Handy–Bessis bounds for the double well 2x¹² + x⁸ + 6x⁴ − 6x²

A particle on the whole line has H = ½p² + V, with V = 2x¹² + x⁸ + 6x⁴ − 6x² and ħ = m = 1. V has local minima of −1.43 at x ≈ ±0.671; a local maximum of 0 at x = 0. Bound the lowest level, E₀.

Bounds, including derived ones, are rounded outwards (lower ones down, upper ones up). Widths come from the printed numbers.

The lowest state has no node, so μₜ = ∫xᵗψ dx are the moments of a positive measure. For a test function h, (H − E)h = R with
  R = −0.5h″ + (2x¹² + x⁸ + 6x⁴ − 6x² − E)h.
At E = E₀, ∫Rψ dx = 0. Taking h = xᵗ for even t gives
  2μₜ₊₁₂ + μₜ₊₈ + 6μₜ₊₄ − 6μₜ₊₂ − Eμₜ − 0.5t(t − 1)μₜ₋₂ = 0
With μ₀ = 1, in terms of E, μ₂, μ₄, μ₆, μ₈ and μ₁₀,
  μ₁₂ = 0.5E + 3μ₂ − 3μ₄ − 0.5μ₈
  μ₁₄ = 0.5 + 0.5Eμ₂ + 3μ₄ − 3μ₆ − 0.5μ₁₀
  μ₁₆ = −0.25E + 1.5μ₂ + 1.5μ₄ + 0.5Eμ₄ + 3μ₆ − 2.75μ₈
  μ₁₈ = −0.25 − 0.25Eμ₂ + 6μ₄ + 1.5μ₆ + 0.5Eμ₆ + 3μ₈ − 2.75μ₁₀
  μ₂₀ = −1.375E − 9.75μ₂ + 8.25μ₄ − 0.25Eμ₄ + 12.5μ₆ + 2.875μ₈ + 0.5Eμ₈ + 3μ₁₀

Their Hankel matrix must be positive. For instance,
  μ₈μ₁₂ − μ₁₀² = 0.5Eμ₈ − μ₁₀² + 3μ₂μ₈ − 3μ₄μ₈ − 0.5μ₈² ≥ 0
  μ₁₀μ₁₄ − μ₁₂² = −0.25E² + 0.5μ₁₀ − 3Eμ₂ + 3Eμ₄ + 0.5Eμ₈ − 0.5μ₁₀² + 0.5Eμ₁₀μ₂ + 3μ₁₀μ₄ − 3μ₁₀μ₆ − 9μ₂² + 18μ₂μ₄ + 3μ₂μ₈ − 9μ₄² − 3μ₄μ₈ − 0.25μ₈² ≥ 0
Where that fails, some h has R > 0, which the integral above forbids at E₀. At E = 0,
  h = x⁶ − 2.2x⁴ − 0.3x² + 2.5
  h″ = 30x⁴ − 26.4x² − 0.6
  R = 2x¹⁸ − 4.4x¹⁶ + 0.4x¹⁴ + 2.8x¹² + 5.7x¹⁰ − 16.7x⁸ + 11.4x⁶ + 1.8x⁴ − 1.8x² + 0.3
R is positive, with minimum 0.077 at x ≈ ±0.468. As h > 0 too, the local energy E + R/h exceeds E, and E₀ > 0 (Barta).
At E = 1.5,
  h = x⁶ − 10x⁴ + 40x² − 30
  h″ = 30x⁴ − 120x² + 80
  R = 2x¹⁸ − 20x¹⁶ + 81x¹⁴ − 70x¹² + 46x¹⁰ − 96x⁸ + 298.5x⁶ − 420x⁴ + 180x² + 5
R is positive, with minimum 2.3 at x ≈ ±0.944. Here h changes sign at x ≈ ±0.978. Kept only where h < 0, so that hR < 0, the test function is a trial state of energy below E, so E₀ < 1.5.
The table has the best bounds found as more moments are used, each with an exactly checked h. Diagonalization guides the search for E. The interval's width is relative to the first excitation energy, E₁ − E₀ ≈ 2.23.

moments up to | largest parity block | E₀ | width | seconds
x¹² | 4 | ≥ −1.5 | — | 0.02
x¹⁴ | 4 | ≥ −1.5 | — | 0.02
x¹⁶ | 5 | ≥ −1.0 | — | 0.02
x²⁰ | 6 | [0.05, 0.292] | 0.11 | 0.03
x²⁴ | 7 | [0.242, 0.262] | 0.0090 | 0.04
x²⁸ | 8 | [0.2485, 0.2553] | 0.0030 | 0.04
x³² | 9 | [0.2494, 0.25092] | 6.8×10⁻⁴ | 0.06
x⁴⁰ | 11 | [0.250451, 0.250495] | 2.0×10⁻⁵ | 0.1

Any positive factor may multiply both the measure and the test function, which changes the recursion. With moments up to x²⁰, and factors scaled to the diagonalized state's size:

factor | E₀ | width
exp(−0.5x²) | [0.18, 0.41] | 0.10
exp(−x²) | [0.224, 0.48] | 0.11
exp(−3x²) | [0.03, 0.32] | 0.13
exp(−0.5x⁴) | [0.206, 0.290] | 0.038
exp(−x⁴) | [0.18, 0.262] | 0.037
exp(−3x⁴) | [−121.4, 0.68] | 55

With the factor exp(−x⁴),
  R = −0.5h″ + 4x³h′ + (2x¹² + x⁸ − 8x⁶ + 6x⁴ − E)h
  2μₜ₊₁₂ + μₜ₊₈ − 8μₜ₊₆ + 6μₜ₊₄ + 4tμₜ₊₂ − Eμₜ − 0.5t(t − 1)μₜ₋₂ = 0
At E = 0.237,
  h = x¹⁰ − 4.3x⁸ + 4.3x⁶ − 3.7x² + 15.5
  h′ = 10x⁹ − 34.4x⁷ + 25.8x⁵ − 7.4x
  h″ = 90x⁸ − 240.8x⁶ + 129x⁴ − 7.4
  R = 2x²² − 8.6x²⁰ + 9.6x¹⁸ − 12.3x¹⁶ + 37.3x¹⁴ + 10.8x¹² − 115.737x¹⁰ + 104.3191x⁸ − 26.8191x⁶ − 1.1x⁴ + 0.8769x² + 0.0265
R is positive, with minimum 0.026 at x = 0. Also h > 0, so E₀ > 0.237.
At E = 0.267,
  h = x⁸ − x⁶ − 0.5x⁴ + 2.2x² − 8.3
  h′ = 8x⁷ − 6x⁵ − 2x³ + 4.4x
  h″ = 56x⁶ − 30x⁴ − 6x² + 4.4
  R = 2x²⁰ − 2x¹⁸ − 4.6x¹⁴ − 3.1x¹² + 32.2x¹⁰ − 53.167x⁸ + 43.867x⁶ − 17.0665x⁴ + 2.4126x² + 0.0161
R is positive, with minimum 0.0061 at x ≈ ±0.633. Here h changes sign at x ≈ ±1.37, so E₀ < 0.267.

moments up to | E₀ with this factor | width | seconds
x¹² | ≥ −0.01 | — | 0.02
x¹⁴ | [−0.01, 0.51] | 0.23 | 0.03
x¹⁶ | [0.17, 0.51] | 0.15 | 0.03
x²⁰ | [0.18, 0.262] | 0.037 | 0.04
x²⁴ | [0.2470, 0.2545] | 0.0034 | 0.05
x²⁸ | [0.2499, 0.2512] | 5.8×10⁻⁴ | 0.06
x³² | [0.25032, 0.250530] | 9.4×10⁻⁵ | 0.07
x⁴⁰ | [0.2504816, 0.2504862] | 2.1×10⁻⁶ | 0.09

E₀ is concave in the coefficient of x¹² in V, with slope ⟨x¹²⟩. The same method gives E₀ ≥ 0.2402095 at 1.8 and E₀ ≥ 0.2601799 at 2.2. The chords to E₀ ≤ 0.2504862 at 2 put ⟨x¹²⟩ in [0.0484, 0.0514], and diagonalization gives 0.0499.

Perturbation theory about the oscillator 18x², whose lowest state is exp(−3x²), multiplies that state by 1 + h₁ + h₂ + …, with
  h₁ = (515075x² − 75770x⁴ − 10640x⁶ − 13680x⁸ − 8448x¹⁰ − 7680x¹²)/276480
Its partial sums, of the terms as rounded, compare with the best bounds on E₀ as follows.

order | energy term | sum | (sum − nearer bound)/(E₁ − E₀)
0 and 1 | 62873/55296 ≈ 1.137 | 1.137 | 0.40
2 | ≈ −0.486 | 0.651 | 0.18
3 | ≈ −0.193 | 0.458 | 0.093
4 | ≈ −1.447 | −0.989 | −0.56
5 | ≈ 204.057 | 203.068 | 91

Let E* be the lowest level for odd states. With test functions x exp(−x⁴) h,
  R = −0.5h″ + (4x³ − x⁻¹)h′ + (2x¹² + x⁸ − 8x⁶ + 6x⁴ + 4x² − E)h
  2μₜ₊₁₂ + μₜ₊₈ − 8μₜ₊₆ + 6μₜ₊₄ + 4(t + 1)μₜ₊₂ − Eμₜ − 0.5t(t + 1)μₜ₋₂ = 0
  μ₁₂ = 0.5E − 2μ₂ − 3μ₄ + 4μ₆ − 0.5μ₈
  μ₁₄ = 1.5 + 0.5Eμ₂ − 6μ₄ − 3μ₆ + 4μ₈ − 0.5μ₁₀
  μ₁₆ = −0.25E + 6μ₂ + 1.5μ₄ + 0.5Eμ₄ − 12μ₆ − 2.75μ₈ + 4μ₁₀
At E = 2.4,
  h = x⁸ − 6x⁶ + 12.3x⁴ − 15.7x² + 19.1
  h′ = 8x⁷ − 36x⁵ + 49.2x³ − 31.4x
  h″ = 56x⁶ − 180x⁴ + 147.6x² − 31.4
  R = 2x²⁰ − 12x¹⁸ + 25.6x¹⁶ − 45.4x¹⁴ + 104.5x¹² − 114.1x¹⁰ + 48.1x⁸ − 22.6x⁶ + 22.68x⁴ − 8.92x² + 1.26
R is positive, with minimum 0.11 at x ≈ ±0.920. Also h > 0, so E* > 2.4.
At E = 2.51,
  h = x⁶ − 2.57x⁴ + 3.67x² − 4.46
  h′ = 6x⁵ − 10.28x³ + 7.34x
  h″ = 30x⁴ − 30.84x² + 7.34
  R = 2x¹⁸ − 5.14x¹⁶ + 8.34x¹⁴ − 19.49x¹² + 30.23x¹⁰ − 21.24x⁸ + 3.79x⁶ + 2.7307x⁴ − 1.3517x² + 0.1846
R is positive, with minimum 0.016 at x ≈ ±0.553. Here h changes sign at x ≈ ±1.37, so E* < 2.51.
Moments up to x⁴⁰ put E* in [2.479298, 2.4793077], and E* − E₀ in [2.2288118, 2.2288261].